Free energy of the spin-½ XY ferromagnet in a field on the diamond lattice at T = 3

The infinite diamond lattice has sites A and B in each cell (x,y,z). The bonds are A–B, A–B(−1,0,0), A–B(0,−1,0), A–B(0,0,−1) and their translates, where a bare letter means cell 0. Each site has Pauli matrices X, Y, Z, and H is the sum of −XᵢXⱼ − YᵢYⱼ over bonds and −3 Zᵢ over sites. Bound f = −T ln tr e^(−H/T) per site.

Bounds are rounded outwards (lower ones down, upper ones up). Gaps and their scale Δ come from the printed numbers, and Δ is rounded up.

Cover the lattice with copies of a tile of N sites. The product of their Gibbs states gives Nf ≤ −T ln tr e^(−H_tile/T) + ⟨cut bonds⟩ (Gibbs–Bogoliubov). For a lower bound, put bonds related by H's symmetries in one class, and divide each coupling in the tile by the share of its class that the tiles keep. H is then the mean of that tiling's symmetric images, and as f is concave in H, Nf is at least the scaled tile's free energy.

The tile 1 = A, 2 = B has these levels, with Sᶻ = ΣZᵢ/2.
Sᶻ = 0: on ↑↓, ↓↑, [0, −2; −2, 0] gives −2, 2
Sᶻ = ±1: 0
These are without the field, which adds −6 Sᶻ.
The trace is e^(2) + e^(2/3) + e^(−2/3) + e^(−2) ≈ 9.986, and the cut bonds average zero, so f ≤ −3.4517. Scaling 1–2 by 4 makes the trace e^(8/3) + e^(2) + e^(−2) + e^(−8/3) ≈ 21.9858, so f ≥ −4.6356.

The tile 1 = B(0,0,−1), 2 = A, 3 = B, 4 = A(0,0,1), repeated by (1,0,0), (0,1,0) and (0,0,2), has these levels.
Sᶻ = 0: on ↑↑↓↓, ↑↓↑↓, ↑↓↓↑, ↓↑↑↓, ↓↑↓↑, ↓↓↑↑, [0, −2, 0, 0, 0, 0; −2, 0, −2, −2, 0, 0; 0, −2, 0, 0, −2, 0; 0, −2, 0, 0, −2, 0; 0, 0, −2, −2, 0, −2; 0, 0, 0, 0, −2, 0] gives −2√5, −2, 0 (×2), 2, 2√5
Sᶻ = ±1: on ↑↑↑↓, ↑↑↓↑, ↑↓↑↑, ↓↑↑↑, [0, −2, 0, 0; −2, 0, −2, 0; 0, −2, 0, −2; 0, 0, −2, 0] gives −1 − √5, 1 − √5, −1 + √5, 1 + √5
Sᶻ = ±2: 0
These are without the field, which adds −6 Sᶻ.
The trace is e^(4) + e^(3.08) + e^(2.41) + e^(1.59) + e^(1.49) + … ≈ 104.77, so f ≤ −3.4888. Scaling 1–2, 2–3, 3–4 by 8/3 makes the trace e^(4.877) + e^(4) + e^(3.98) + e^(3.10) + e^(16/9) + … ≈ 275.06, so f ≥ −4.2128.

The tile 1 = B(0,−1,0), 2 = A, 3 = B, 4 = A(0,−1,1), 5 = B(0,−1,1), 6 = A(0,0,1), repeated by (1,0,0), (0,3,0) and (0,1,1), has these levels.
Sᶻ = 0: −8, −4 (×4), −2 (×4), 0 (×2), 2 (×4), 4 (×4), 8
Sᶻ = ±1: −4√3, −2√3 (×4), 0 (×5), 2√3 (×4), 4√3
Sᶻ = ±2: on ↑↑↑↑↑↓, ↑↑↑↑↓↑, ↑↑↑↓↑↑, ↑↑↓↑↑↑, ↑↓↑↑↑↑, ↓↑↑↑↑↑, [0, −2, 0, −2, 0, 0; −2, 0, −2, 0, 0, 0; 0, −2, 0, 0, 0, −2; −2, 0, 0, 0, −2, 0; 0, 0, 0, −2, 0, −2; 0, 0, −2, 0, −2, 0] gives −4, −2 (×2), 2 (×2), 4
Sᶻ = ±3: 0
These are without the field, which adds −6 Sᶻ.
The trace is e^(6) + e^(16/3) + 2e^(14/3) + e^(4.31) + 2e^(10/3) + … ≈ 1155.5, so f ≤ −3.5261. Scaling 1–2, 2–3, 1–4, 4–5, 3–6, 5–6 by 2 makes the trace e^(20/3) + e^(6.62) + e^(6) + 3e^(16/3) + 4e^(4.31) + … ≈ 3026.1, so f ≥ −4.0076.

These are the bounds from the most compact tiles found, with times that leave out that search.
N | bonds kept | f ≥ | f ≤ | time
2 | 1 of 4 | −4.6356 | −3.4517 | 0.01 s
4 | 3 of 8 | −4.2128 | −3.4888 | 0.01 s
6 | 6 of 12 | −4.0076 | −3.5261 | 0.01 s
10 | 11 of 20 | −3.9478 | −3.5415 | 0.1 s
12 | 14 of 24 | −3.9196 | −3.5525 | 3 s

Now order the sites by z, then y, then x, then letter. Give each a shield, a few earlier sites, and let h be its bonds to earlier sites plus its field. By strong subadditivity, f is at least the mean over sites of ⟨h⟩ − T[S(site and shield) − S(shield)]. Each term alone is at least −T ln λmax(R), where R is e^(−h/T) traced over the site.
A has the earlier neighbours B(−1,0,0), B(0,−1,0), B(0,0,−1), and R has eigenvalues 3.273 (×2), 3.440 (×2), 3.693, 4.217, 5.059, 5.2484. Its shield then grows by B(1,−1,0), B(0,1,−1).
B has the earlier neighbour A, and R has eigenvalues 3.273, 3.4401. Its shield then grows by B(1,−1,0), B(0,1,−1), B(1,0,−1), B(−1,0,0).
So −(3/2) ln(5.2484 × 3.4401) gives f ≥ −4.35. The Markov entropy decomposition instead minimizes that mean over density matrices that agree wherever their images under H's symmetries overlap, with shields grown to k sites. Its gap to the best tiling's f ≤ −3.5525 is given relative to Δ = 1.64, the most that the best lower bound lets f lie below −T ln 2.
k | unknown averages | f ≥ | gap/Δ | time
1 | 15 | −3.8942 | 21% | 0.2 s
2 | 21 | −3.7895 | 14% | 0.1 s
3 | 42 | −3.7707 | 13% | 0.3 s
4 | 208 | −3.7285 | 11% | 2 s
5 | 801 | −3.7186 | 10% | 14 s

These are some uncertified averages in the density matrices that attain those bounds, with a dash where none of them holds the sites.
average | k = 1 | k = 2 | k = 5
⟨XX⟩ on A, B | 0.285 | 0.246 | 0.200
⟨Z⟩ on A | 0.561 | 0.594 | 0.615
⟨XX⟩ on B(−1,0,0), B(0,−1,0) | 0.371 | 0.222 | 0.104
⟨XX⟩ on A, B(1,−1,0) | – | 0.348 | 0.137

With translations as the only lattice symmetry, k = 4 gives −3.7368. For comparison, the high-temperature series −T ln 2 − (13/2)T⁻¹ + (325/12)T⁻³ is no bound. It is set beside the bounds on f here.
T | k = 4 ≥ | tiles ≤ | series
12 | −8.846 | −8.779 | −8.844
6 | −5.147 | −5.031 | −5.117
3 | −3.729 | −3.552 | −3.243
3/2 | −3.347 | −3.117 | 2.652
3/4 | −3.277 | −3.020 | 55.011